Stretching zero-point energy of singlet FGeCl

Consider the 2 bonds of singlet FGeCl, leaving out all other motion: 1 is Ge–F (1.762 Å, a = 1.83 Å⁻¹); 2 is Ge–Cl (2.204 Å, a = 1.46 Å⁻¹). With Δrᵢ a bond's extension and aᵢ its Morse parameter, let xᵢ = aᵢΔrᵢ ∈ ℝ, pᵢ = −i∂/∂xᵢ and yᵢ = 1 − exp(−xᵢ). Wilson's kinetic matrix and B3LYP/def2-TZVPP force constants, rounded and without couplings under 0.4%, give symmetric matrices g and f. In cm⁻¹, H = p·gp + y·fy, with

p·gp = 3.74p₁² + 1.51p₂² − 0.19p₁p₂,
y·fy = 28700y₁² + 24400y₂² + 4400y₁y₂.

Bound its lowest eigenvalue E. All claims are about this model, not about experiment.

Bounds, including any figure marked "at least" or "at most", are rounded outwards (lower ones down, upper ones up); within lower bounds, ε and d·η/2 are rounded up, and the bonds' energies down, while the full N is shrunk slightly. The percentages below come from the printed numbers.

Uncoupled, each bond would be a Morse oscillator with energy √(gᵢᵢfᵢᵢ) − gᵢᵢ/4, in all 326.6898 + 191.5704 = 518.2602. Since |2gᵢⱼpᵢpⱼ| ≤ ε(gᵢᵢpᵢ² + gⱼⱼpⱼ²) for ε = |gᵢⱼ|/√(gᵢᵢgⱼⱼ), and likewise for f, paying for the cross terms leaves the shares (0.96, 0.96) of the gᵢᵢ and (0.916, 0.916) of the fᵢᵢ. So E ≥ 306.32 + 179.63 = 485.95, and with one quantum in bond 2 the next level is at least 843.05.

Completing a square with any vector field F(x) gives p·gp ≥ div F − F·g⁻¹F. Take F = N(y − η) for a matrix N with diagonal d, so that div F = Σdᵢ(1 − yᵢ), and put η = f⁻¹d/2. What remains is a quadratic form, and

E ≥ tr N − d·η/2 whenever f − Nᵀg⁻¹N ⪰ 0.

For N = diag(321.5, 186.2) that matrix has the pivots 1020, 9.51, and E ≥ 507.7 − 1.17. The choice N = √(gf) makes the matrix vanish. Its trace is half the sum of the harmonic frequencies 382.5, 654.8, which before their rounding is at least 518.6542. It has d = (327.29, 191.37) and η = (0.00544, 0.00343), whose unrounded values give d·η/2 ≤ 1.2184. A rounded version that passes the test exactly is N = [327.28, 11.39; 1.15, 191.36], which gives 517.421.

From above, take the product of exp(−bᵢ(1 − mᵢ)xᵢ + bᵢyᵢ), with b = (87.6, 127.1) and means ⟨y⟩ = m = (0.00544, 0.00344). Its energy is 258.551 (kinetic) + 258.579 (variances) + 1.220 (m·fm). Ritz's method multiplies it by polynomials in y. Each distance below is to the best opposite bound, 517.437348 or 517.437350, relative to the anharmonic correction 1.2184.

method | bound | distance | time
N diagonal | ≥ 506.53 | 895% | 20 ms
N full (4 entries) | ≥ 517.4358 | 0.13% | 2 ms
degree 0 (1 function) | ≤ 518.36 | 76% | 10 ms
degree 2 (6 functions) | ≤ 517.4425 | 0.42% | 10 ms
degree 4 (15 functions) | ≤ 517.437380 | 0.0026% | 10 ms
degree 6 (28 functions) | ≤ 517.437350 | 0.00016% | 10 ms

Temple's inequality, with the variance 0.0003050 at degree 6 and the next level's bound 843.05, gives E ≥ 517.437348. That beats the full N. So 517.437348 ≤ E ≤ 517.437350 for singlet FGeCl, and the uncoupled value is too high by at least 0.82.

Relative to the diagonal, bonds 1 and 2 are coupled by −0.040 in g and 0.083 in f, and their y's have correlation −0.059 in the Ritz state. Ignoring it costs at most 11 from below (N diagonal) and at most 0.93 from above (a product).

Gaps and ratios use the printed bounds unless stated. Intermediate decimals and uncertified values are each rounded from full precision. The final lower bound is from Temple's inequality. The rounded N that is printed proves less.